Bounds on the spread of a 17a′ hole in HPSe

HPSe lies in the yz plane, with z pointing from P to Se and H on the +y side. It has P–H = 1.45 Å, P–Se = 2.09 Å and ∠HPSe = 101°. Ĥ is the Coulomb Hamiltonian of 8 electrons (42 more are frozen) in 8 orbitals: 17a′² 18a′² 6a″² 19a′² of Hartree–Fock (RHF) in cc-pVDZ, and the span of their 4 most occupied MP2 natural virtuals. Its rounded integrals define a finite-basis problem, not the continuum one. Energies are in eV, with totals counted from E(RHF) = −2741.115 Eh. The Fock levels are 17a′ −14.01 (44% on P), 18a′ −11.65 (53% on P), 6a″ −10.34 (62% on Se), 19a′ −9.03 (80% on Se), 7a″ 0.59 (59% on P), 20a′ 6.88 (57% on P), 21a′ 9.38 and 22a′ 15.55. Percentages are uncertified weights of orbitals on atoms and, below, of vectors in excitations i → a of the RHF determinant (only the largest are listed).

ψ is the lowest of 924 ¹A′ states (in Cs). An electron is suddenly removed from 17a′. Bound the probability F(t) that the ion is left less than t above ψ, from k Lanczos steps on the normalized hole state. Their diagonal and off-diagonal elements a_k and b_k are fixed by its first 2k energy moments (ψ comes from an untimed, verified diagonalization). Bounds are rounded outwards. Widths are taken from the printed bounds; other table entries, intermediate steps and diagnostics use unrounded values.

The 17a′ spin orbital has occupation 0.9888, and its hole spreads over 1204 ²A′ states with mean a₁ = 14.283, against Koopmans' 14.01. The variance, b₁² = 2.573², is 14% 6a″ 19a′ → 7a″, 9.1% 17a′ 18a′ → 21a′ and 9.0% 18a′ 6a″ → 7a″. By Cantelli, F(10) ≤ 2.573²/(2.573² + 4.283²) ≈ 0.266 and F(22) ≥ 7.717²/(2.573² + 7.717²) ≈ 0.899.

With a₂ = 26.458 and b₂ = 8.944, the orthonormal polynomials at t = 16 are p₁ = 1.717/2.573 = 0.6673 and p₂ = (−10.458×0.6673 − 2.573)/8.944 = −1.0679. So a line at 16 can hold at most 1/(1 + 0.6673² + 1.0679²) ≈ 0.387. It does so when the Lanczos matrix is extended to 3×3 with the diagonal element 16 − 8.944×0.6673/(−1.0679) ≈ 21.6, which gives the rounded weights 0.6019 at 12.8, 0.3867 at 16 and 0.0113 at 33.5. By the Chebyshev–Markov–Stieltjes inequalities, its weight below t, without and with that line, encloses the true one: F(16) is in [0.601, 0.989]. No gap is needed.

The chain goes on with (a, b) = (33.4, 15.1), (38.6, 16.4), …, and 32 steps take 67 ms. The table bounds F(t), and its last row the most that any cell of a fine partition of the energy axis can hold:
t | k = 1 | k = 2 | k = 4 | k = 8 | k = 16 | k = 32
10 | [0, 0.266] | [0, 0.088] | [0, 0.031] | [0, 0.010] | [0, 0.003] | [0, 0.001]
12 | [0, 0.560] | [0, 0.323] | [0, 0.208] | [0, 0.190] | [0.017, 0.123] | [0.060, 0.063]
13 | [0, 0.802] | [0, 0.685] | [0, 0.634] | [0.012, 0.513] | [0.045, 0.318] | [0.071, 0.096]
14 | [0, 0.989] | [0.007, 0.978] | [0.075, 0.952] | [0.116, 0.931] | [0.180, 0.904] | [0.663, 0.755]
15 | [0.071, 1] | [0.316, 0.987] | [0.463, 0.973] | [0.566, 0.962] | [0.713, 0.939] | [0.769, 0.922]
16 | [0.307, 1] | [0.601, 0.989] | [0.678, 0.981] | [0.795, 0.967] | [0.838, 0.957] | [0.909, 0.929]
18 | [0.675, 1] | [0.820, 0.993] | [0.839, 0.989] | [0.905, 0.977] | [0.922, 0.971] | [0.946, 0.961]
22 | [0.899, 1] | [0.921, 0.998] | [0.937, 0.995] | [0.954, 0.989] | [0.964, 0.983] | [0.972, 0.979]
any one line | ≤ 1 | ≤ 0.98 | ≤ 0.93 | ≤ 0.83 | ≤ 0.79 | ≤ 0.66

Diagonalization (uncertified) finds the main lines 0.060 at 11.24 (73% 18a′ hole), 0.019 at 12.50 (82% 6a″ 19a′ → 7a″), 0.65 at 13.62 (61% 17a′ hole) and 0.18 at 14.85 (44% 6a″ 19a′ → 7a″). The widest interval left, at t = 15, is 0.15 eV from the line at 14.85. By k = 32, at least 34% of the 17a′ hole is provably outside its strongest line.

For each hole, the same bounds on F at a window's two ends bound the weight in it:
hole | occupation | a₁ | b₁ | k | heaviest Ritz line | window | weight in it
17a′ | 0.989 | 14.28 | 2.57 | 32 | 0.652 at 13.62 | 12 to 16 | [0.847, 0.868]
18a′ | 0.985 | 11.99 | 2.61 | 32 | 0.784 at 11.24 | 9 to 13 | [0.878, 0.884]
6a″ | 0.953 | 11.06 | 1.70 | 32 | 0.929 at 10.79 | 9 to 13 | [0.970, 0.971]
19a′ | 0.989 | 9.33 | 3.20 | 32 | 0.948 at 8.66 | 7 to 11 | [0.947, 0.948]